Temple and Lehmann bounds for the Yukawa (Debye–Hückel) potential in the s wave

In the continuum in three dimensions, H = −½∇² + V(r) in atomic units, with V(r) = −e^(−0.5r)/r. Bound the lowest level E with ℓ = 0, using N-term polynomials in r times r e^(−0.9r) or in r² times r e^(−0.2r²) as reduced radial functions. Errors are relative to the binding energy.

Bounds are rounded outwards (lower ones down, upper ones up). Errors and the gap come from the printed numbers; errors marked "under" are worst cases, rounded up.

Temple's bound, E ≥ ⟨H⟩ − σ²/(ρ − ⟨H⟩) with σ² = ⟨H²⟩ − ⟨H⟩², follows from (H − E)(H − ρ) ≥ 0. It needs a ρ above ⟨H⟩ and no higher than the rest of this sector's spectrum. Bargmann's limit on the number of levels, ∫ r max(−V, 0) dr/0.5 ≈ 4.000, doesn't exclude a second one, but a validated node count does, so ρ = 0. For reference, node counting gives −0.148117022 < E < −0.148117021. The tables give the N-term Ritz upper bound, that state's variance and Temple bound, and Lehmann's lower bound. Brackets give errors from the middle of the node count's interval.

For u = r e^(−0.9r), Hu/u = 0.9/r − 0.405 − e^(−0.5r)/r. ⟨1/r⟩ = 0.9 and ⟨e^(−0.5r)/r⟩ = 1458/2645 ≈ 0.551229, so ⟨H⟩ ≈ −0.146229. The square is 0.81/r² − 0.729/r + 0.164025 − 1.8e^(−0.5r)/r² + 0.81e^(−0.5r)/r + e^(−r)/r², so ⟨H²⟩ ≈ 1.312200000 − 0.656100000 + 0.164025000 − 2.282086957 + 0.446495274 + 1.041428571 ≈ 0.02596189 and σ² ≈ 0.0045790. Temple subtracts 0.0045790/0.14623 ≈ 0.03131.
With u normalized and ru added, the matrices of 1, H and H² are S ≈ [[1, 1.66667], [1.66667, 3.7037]], H ≈ [[−0.146229, −0.254329], [−0.254329, −0.125212]] and G ≈ [[0.0259619, 0.084079], [0.084079, 0.756464]]. From the unrounded entries, Ritz's equation is λ² − 0.195442λ − 0.0500837 ≈ 0. Lehmann's bound, the best Temple bound in the span, is the root below ρ of det(G − ρH − λ(H − ρS)), here λ² − 1.53319λ − 0.271057 ≈ 0.
N | Ritz | its σ² | its Temple bound | Lehmann
1 | −0.1462 (1.3%) | 0.00458 | −0.178 (20%) | −0.178 (20%)
2 | −0.1464 (1.2%) | 0.00671 | −0.193 (30%) | −0.161 (8.7%)
3 | −0.148106 (0.0074%) | 0.000130 | −0.14899 (0.59%) | −0.14840 (0.19%)
4 | −0.148106 (0.0074%) | 0.000107 | −0.14883 (0.48%) | −0.148196 (0.053%)
6 | −0.14811691 (0.000075%) | 1.97×10⁻⁶ | −0.148131 (0.0094%) | −0.1481182 (0.00080%)
8 | −0.1481170202 (under 2×10⁻⁶%) | 4.89×10⁻⁸ | −0.14811736 (0.00023%) | −0.148117045 (0.000016%)
At N = 8 (80 ms), the Ritz state's innermost 1% of probability carries 88% of σ², and its outermost 1% carries under 1%.

For u = r e^(−0.2r²), Hu/u = 0.6 − 0.08r² − e^(−0.5r)/r. ⟨r²⟩ = 15/4 = 3.75 and ⟨e^(−0.5r)/r⟩ ≈ 0.3768558, so ⟨H⟩ ≈ −0.0768558. The square is 0.36 − 0.096r² + 0.0064r⁴ − 1.2e^(−0.5r)/r + 0.16r e^(−0.5r) + e^(−r)/r², so ⟨H²⟩ ≈ 0.3600 − 0.3600 + 0.1500 − 0.4522 + 0.1069 + 0.3939 ≈ 0.1986 and σ² ≈ 0.1927. Temple subtracts 0.1927/0.07686 ≈ 2.507.
Adding r²u gives S ≈ [[1, 3.75], [3.75, 23.4375]], H ≈ [[−0.0768558, −0.293356], [−0.293356, 2.58008]] and G ≈ [[0.198615, 0.234337], [0.234337, 3.25423]]. From the unrounded entries, Ritz's equation is λ² − 0.317754λ − 0.0303309 ≈ 0. Lehmann's is λ² + 1.40609λ − 2.07991 ≈ 0.
N | Ritz | its σ² | its Temple bound | Lehmann
1 | −0.0768 (48%) | 0.193 | −2.59 (1650%) | −2.59 (1650%)
2 | −0.07686 (48%) | 0.1915 | −2.57 (1640%) | −2.31 (1460%)
3 | −0.114 (23%) | 0.191 | −1.79 (1110%) | −1.34 (805%)
4 | −0.115 (22%) | 0.2017 | −1.87 (1160%) | −1.29 (771%)
6 | −0.1274 (14%) | 0.209 | −1.77 (1100%) | −1.051 (610%)
8 | −0.133 (10%) | 0.212 | −1.73 (1070%) | −0.936 (532%)
At N = 8 (1.3 s), the Ritz state's innermost 1% of probability carries 82% of σ², and its outermost 1% carries under 1%.

With ρ = 0, the tables give at best −0.148117045 ≤ E ≤ −0.1481170202, a gap of 0.000017%.